Delsarte–Yudin and Cohn–Woo three-point bounds for 34 particles on the sphere S⁹ with the Yukawa repulsion exp(−3r)/r

N = 34 classical particles lie on the unit sphere in ℝ¹⁰, and r is the chord between two. The energy E sums exp(−3r)/r over all 561 pairs, and E₀ is its minimum.

Bounds are rounded outwards (lower ones down, upper ones up). The percentages that pairs and triples leave or close come from the printed bounds, and shares of the slack are rounded so that they add up.

Write exp(−3r)/r as f(t), with t = x·y = 1 − r²/2. The zonal polynomials of S⁹ are P₁ = t, P₂ = (10t² − 1)/9, P₃ = (4t³ − t)/3, P₄ = (56t⁴ − 24t² + 1)/33, … By the addition theorem, each structure factor S_k = 1 + (1/17) Σ_pairs P_k(t) is a sum of squares. For h = Σ c_k P_k,
E = 578 c₀ − 17 h(1) + Σ_pairs (f − h) + 17 Σ_(k≥1) c_k S_k,
so E₀ ≥ 578 c₀ − 17 h(1) if h ≤ f and c₁, c₂, … ≥ 0.

Where should h touch f? The uniform moments are ⟨t^j⟩ = 0, 1/10, 0, 1/40, … If S₁ to S_m vanished, a particle's 33 partners would have Σ t^j = 34⟨t^j⟩ − 1 = −1, 12/5, −1, −3/20, … up to j = m. Rule m, the Gauss or Radau quadrature for these sums, puts w partners at each root t of a polynomial. As f's derivatives are nonnegative, its Hermite interpolant there is an h ≤ f. Each has c_k ≥ 0, and proves E₀ ≥ 17 Σ w f. The last column is the rule's own 1 + Σ w P_(m+1)(t), which no real configuration can make negative. All entries are calculated from the unrounded t and w.
m | polynomial | t (w) | f(t) | lower bound | S_(m+1)
1 | 33t + 1 | −1/33 (33) | 0.009392 | 5.26 | −2.6
2 | (t + 1)(160t − 7) | −1 (2.34), 0.044 (30.66) | 0.001239, 0.01141 | 5.997 | −1.8
3 | 115t² + 45t − 7 | −0.511 (7.84), 0.119 (25.16) | 0.003129, 0.01405 | 6.4293 | 1.2
At m = 4 the rule needs w = −105 at t = −1. Rule 3 has S₅ = 1.6, S₆ = 0.82, S₇ = 0.73, S₈ = 1.1, S₉ = 1.1, and nothing negative up to k = 16, so by duality those degrees add nothing.

For an explicit h of degree 3, round the nodes to −0.5, −0.5, 0.1, 0.1 (doubled where h is tangent). Calculated unrounded and shown to 7 decimals, f's divided differences are
order 0: 0.0031973, 0.0031973, 0.0133156, 0.0133156
order 1: 0.0066036, 0.016864, 0.0371723
order 2: 0.0171006, 0.0338472
order 3: 0.0279109
h = 0.0031973 + 0.0066036(t + 0.5) + 0.0171006(t + 0.5)² + 0.0279109(t + 0.5)²(t − 0.1)
= 0.0100764 + 0.0278908t + 0.0422205t² + 0.0279109t³
= 0.0142985 + 0.0348686 P₁ + 0.0379984 P₂ + 0.0209332 P₃.
Here f − h = (t + 0.5)²(t − 0.1)² f⁽⁴⁾(ξ)/24 ≥ 0, h(1) = 0.1080987 and E₀ ≥ 6.426.

Could real particles follow rule 3? Call its shells A, B. The polynomials ℓ_a = Σ ℓ_ak P_k that are 1 on shell a and 0 on the others are 0.1893 − 1.5879 P₁, 0.8107 + 1.5879 P₁. Sums of their products would be uniform averages, so a pair in shell c, at t, would carry 34 Σ ℓ_ak ℓ_bk P_k(t)/n_k − ℓ_a(1)δ_bc − ℓ_b(1)δ_ac triangles with the other sides a and b, where n_k = 1, 10 counts harmonics. The table uses the unrounded t and ℓ.
ab on c | Gram determinant | count
AA on A | −0.048 | −0.361
AB on A | 0.527 | 7.196
BB on A | 0.696 | 17.968
AA on B | 0.527 | 2.241
AB on B | 0.696 | 5.595
BB on B | 0.961 | 18.57
The count is negative for AA on A. About one particle, each of its B partners would see others at azimuthal cosines −0.532 (×5.595), 0.107 (×18.57), so (from the unrounded values) their structure factors on S⁸ would start 0, 0, 0.25, 1.23, 1.57, 0.78.

For three distinct particles x, y, z let u = x·y, v = x·z, p = y·z − uv and q = (1 − u²)(1 − v²). The zonal polynomials of the azimuths about x become Q₀ = 1, Q₁ = p, Q₂ = (9p² − q)/8, Q₃ = (11p³ − 3pq)/8, Q₄ = (143p⁴ − 66p²q + 3q²)/80, Q₅ = (39p⁵ − 26p³q + 3pq²)/16, … Averaged over triples, M_k[i, j] = 32⟨u^i v^j Q_k⟩ + ⟨u^(i+j) (1 − u²)^k⟩ is positive semidefinite, by the same addition theorem, and the Gram determinant requires q ≥ p². A semidefinite program adds this up to total degree D, and interval arithmetic verifies its bound.
D | moments | nearest shells t (w) with w > 0.06, uncertified | lower bound | seconds
6 | 22 | −0.51 (7.7), −0.03 (1.3), 0.13 (23.9) | 6.4369 | 0.1
8 | 40 | −0.56 (5.3), −0.33 (3.1), 0.12 (24.3), 0.41 (0.2) | 6.4666 | 0.4
10 | 66 | −0.75 (0.3), −0.51 (6.7), −0.04 (6), 0.15 (19.9), 0.4 (0.1) | 6.4756 | 0.4
12 | 101 | −0.79 (0.2), −0.52 (6.6), −0.31 (1), 0.03 (9), 0.16 (16.2) | 6.4774 | 2.4
14 | 146 | −0.58 (2.5), −0.46 (5.1), 0.001 (6), 0.15 (19), 0.28 (0.3) | 6.4780 | 11
16 | 203 | …, −0.47 (6.8), −0.12 (0.7), 0.05 (5.5), 0.15 (18.8), 0.29 (0.1) | 6.4788 | 16

The best of 1000 numerical descents has, numerically, 4 kinds of site (16 + 8 + 6 + 4), with t from −0.642 to 0.289. Its verified energy gives 6.4788 ≤ E₀ ≤ 6.5090. Random positions average 9.769, so the correlation energy (the amount that the upper bound saves) is 3.260. Pairs alone leave 2.4% of the correlation energy. Triples close 9.5% of that at D = 6, 46.8% at D = 8, 58.1% at D = 10, 60.4% at D = 12, 61.1% at D = 14 and 62.1% at D = 16, leaving 0.93%.

At D = 8 the gain over pairs (uncertified) falls to 45% without M₀, 27% without M₁ and 60% without M₂. It stays above 95% without any one of q ≥ p², M₃ and M₄. At D = 16, S₁ to S₅ are 0, 0.0027, 0.077, 1.1, 1.6 in the relaxed optimum (where 0 means under 10⁻⁴) and 7.0×10⁻⁶, 0.011, 0.014, 1.3, 1.4 in the trial. On the trial, the certificate's slack comes from penalized triangles (51%), M₂ (23%), M₃ (21%) and smaller terms (5%). No pair's slack can exceed the gap, so interval bounds on it show that a ground state has every r ≥ 0.41.